When does a star of 1 + 10 + 2 relativistic bosons with masses 1, 3 and 4 collapse?

In the 3D continuum, H = Σ √(pᵢ² + mᵢ²) − GΣ mᵢmⱼ/rᵢⱼ, with ħ = c = 1. The bosons are 1 of mass 1 (A), 10 of mass 3 (B) and 2 of mass 4 (C). Bound G*, the coupling beyond which H has no lower bound.

Final and intermediate bounds are rounded outwards (lower ones down, upper ones up), with each t rounded up. Gaps come from the printed bounds.

1. Sharing out the pairs. By Kato's inequality, √(p² + m²) ≥ |p| ≥ 2/(πr) about any point. Split each pair's attraction between its two ends, and call a particle's total its load. Then H ≥ 0 if G times every load is at most 2/π. In units of G, the strengths total 405 for BB, 16 for CC, 30 for AB, 8 for AC and 240 for BC.
Split evenly, each A carries (0.5·30 + 0.5·8) = 19, B carries (405 + 0.5·30 + 0.5·240)/10 = 54 and C carries (16 + 0.5·8 + 0.5·240)/2 = 70. So G* ≥ 2/(π·70) ≥ 0.00909.
If A takes all of AB, A takes all of AC and B takes 0.61 of BC, each A carries (30 + 8) = 38, B carries (405 + 0.61·240)/10 = 55.14 and C carries (16 + 0.39·240)/2 = 54.8. So G* ≥ 2/(π·55.14) ≥ 0.01154.

2. A collapsing state. √(p² + m²) ≤ |p| + m, and e^(−ar) has ⟨|p|⟩ = 8a/(3π). Clouds from e^(−ar) and e^(−br) have ⟨1/r₁₂⟩ = ab(a² + 3ab + b²)/(a + b)³, which is 5a/8 at a = b. Put A in e^(−λr), B in e^(−4λr) and C in e^(−5λr). The kinetic energy is at most the rest mass plus 408λ/(3π). The attraction is Gλ times 405·5·4/8 + 16·5·5/8 + 30·4·(1² + 3·4 + 4²)/5³ + 8·5·(1² + 3·5 + 5²)/6³ + 240·4·5·(4² + 3·4·5 + 5²)/9³ ≥ 1762.9. If that wins, ⟨H⟩ → −∞ as λ grows, so G* ≤ 408/(3π·1762.9) ≤ 0.02456.

Result: 0.01154 ≤ G* ≤ 0.02456. Relative to the upper bound, 0.02456, the gaps are 63.0% (even split) and 53.0% (tuned split).

Below collapse, use √(p² + m²) ≥ t|p| + m√(1 − t²) with t ≥ πG·load/2, so that t|p| cancels each load. From above, ⟨√(p² + m²)⟩ ≤ √(⟨p²⟩ + m²). At G = 0.008, t = 0.478, 0.693, 0.689 puts the lowest energy above √(1 − 0.478²) + 30·√(1 − 0.693²) + 8·√(1 − 0.689²) ≥ 28.30. Step 2's state at λ = 0.22 puts it below √(0.22² + 1²) + 10·√(0.88² + 3²) + 2·√(1.1² + 4²) − 0.008·0.22·1762.9 ≤ 37.49, against the rest mass 39.

Second case. The bosons are 1 of mass 1 (A), 10 of mass 4 (B) and 2 of mass 10 (C).

1. Sharing out the pairs. In units of G, the strengths total 720 for BB, 100 for CC, 40 for AB, 20 for AC and 800 for BC.
Split evenly, each A carries (0.5·40 + 0.5·20) = 30, B carries (720 + 0.5·40 + 0.5·800)/10 = 114 and C carries (100 + 0.5·20 + 0.5·800)/2 = 255. So G* ≥ 2/(π·255) ≥ 0.002496.
If A takes all of AB, A takes all of AC and B takes 0.79 of BC, each A carries (40 + 20) = 60, B carries (720 + 0.79·800)/10 = 135.2 and C carries (100 + 0.21·800)/2 = 134. So G* ≥ 2/(π·135.2) ≥ 0.004708.

2. A collapsing state. Put A in a state so wide that only its rest mass counts, B in e^(−3λr) and C in e^(−5λr). The kinetic energy is at most the rest mass plus 320λ/(3π). The attraction is Gλ times 720·5·3/8 + 100·5·5/8 + 800·3·5·(3² + 3·3·5 + 5²)/8³ ≥ 3514.0. If that wins, ⟨H⟩ → −∞ as λ grows, so G* ≤ 320/(3π·3514.0) ≤ 0.009663.

Result: 0.004708 ≤ G* ≤ 0.009663. Relative to the upper bound, 0.009663, the gaps are 74.2% (even split) and 51.3% (tuned split).

At G = 0.003, t = 0.283, 0.638, 0.632 puts the lowest energy above √(1 − 0.283²) + 40·√(1 − 0.638²) + 20·√(1 − 0.632²) ≥ 47.25. Step 2's state at λ = 0.4 puts it below 1 + 10·√(1.2² + 4²) + 2·√(2² + 10²) − 0.003·0.4·3514.0 ≤ 58.95, against the rest mass 61.

Third case. The bosons are 1 of mass 2 (A), 10 of mass 3 (B) and 2 of mass 4 (C).

1. Sharing out the pairs. In units of G, the strengths total 405 for BB, 16 for CC, 60 for AB, 16 for AC and 240 for BC.
Split evenly, each A carries (0.5·60 + 0.5·16) = 38, B carries (405 + 0.5·60 + 0.5·240)/10 = 55.5 and C carries (16 + 0.5·16 + 0.5·240)/2 = 72. So G* ≥ 2/(π·72) ≥ 0.00884.
If A takes 0.68 of AB, A takes all of AC and B takes 0.59 of BC, each A carries (0.68·60 + 16) = 56.8, B carries (405 + 0.32·60 + 0.59·240)/10 = 56.58 and C carries (16 + 0.41·240)/2 = 57.2. So G* ≥ 2/(π·57.2) ≥ 0.01112.

2. A collapsing state. Put A in e^(−3λr), B in e^(−4λr) and C in e^(−5λr). The kinetic energy is at most the rest mass plus 424λ/(3π). The attraction is Gλ times 405·5·4/8 + 16·5·5/8 + 60·3·4·(3² + 3·3·4 + 4²)/7³ + 16·3·5·(3² + 3·3·5 + 5²)/8³ + 240·4·5·(4² + 3·4·5 + 5²)/9³ ≥ 1892.5. If that wins, ⟨H⟩ → −∞ as λ grows, so G* ≤ 424/(3π·1892.5) ≤ 0.02378.

Result: 0.01112 ≤ G* ≤ 0.02378. Relative to the upper bound, 0.02378, the gaps are 62.8% (even split) and 53.2% (tuned split).

At G = 0.008, t = 0.714, 0.712, 0.719 puts the lowest energy above 2·√(1 − 0.714²) + 30·√(1 − 0.712²) + 8·√(1 − 0.719²) ≥ 28.02. Step 2's state at λ = 0.22 puts it below √(0.66² + 2²) + 10·√(0.88² + 3²) + 2·√(1.1² + 4²) − 0.008·0.22·1892.5 ≤ 38.34, against the rest mass 40.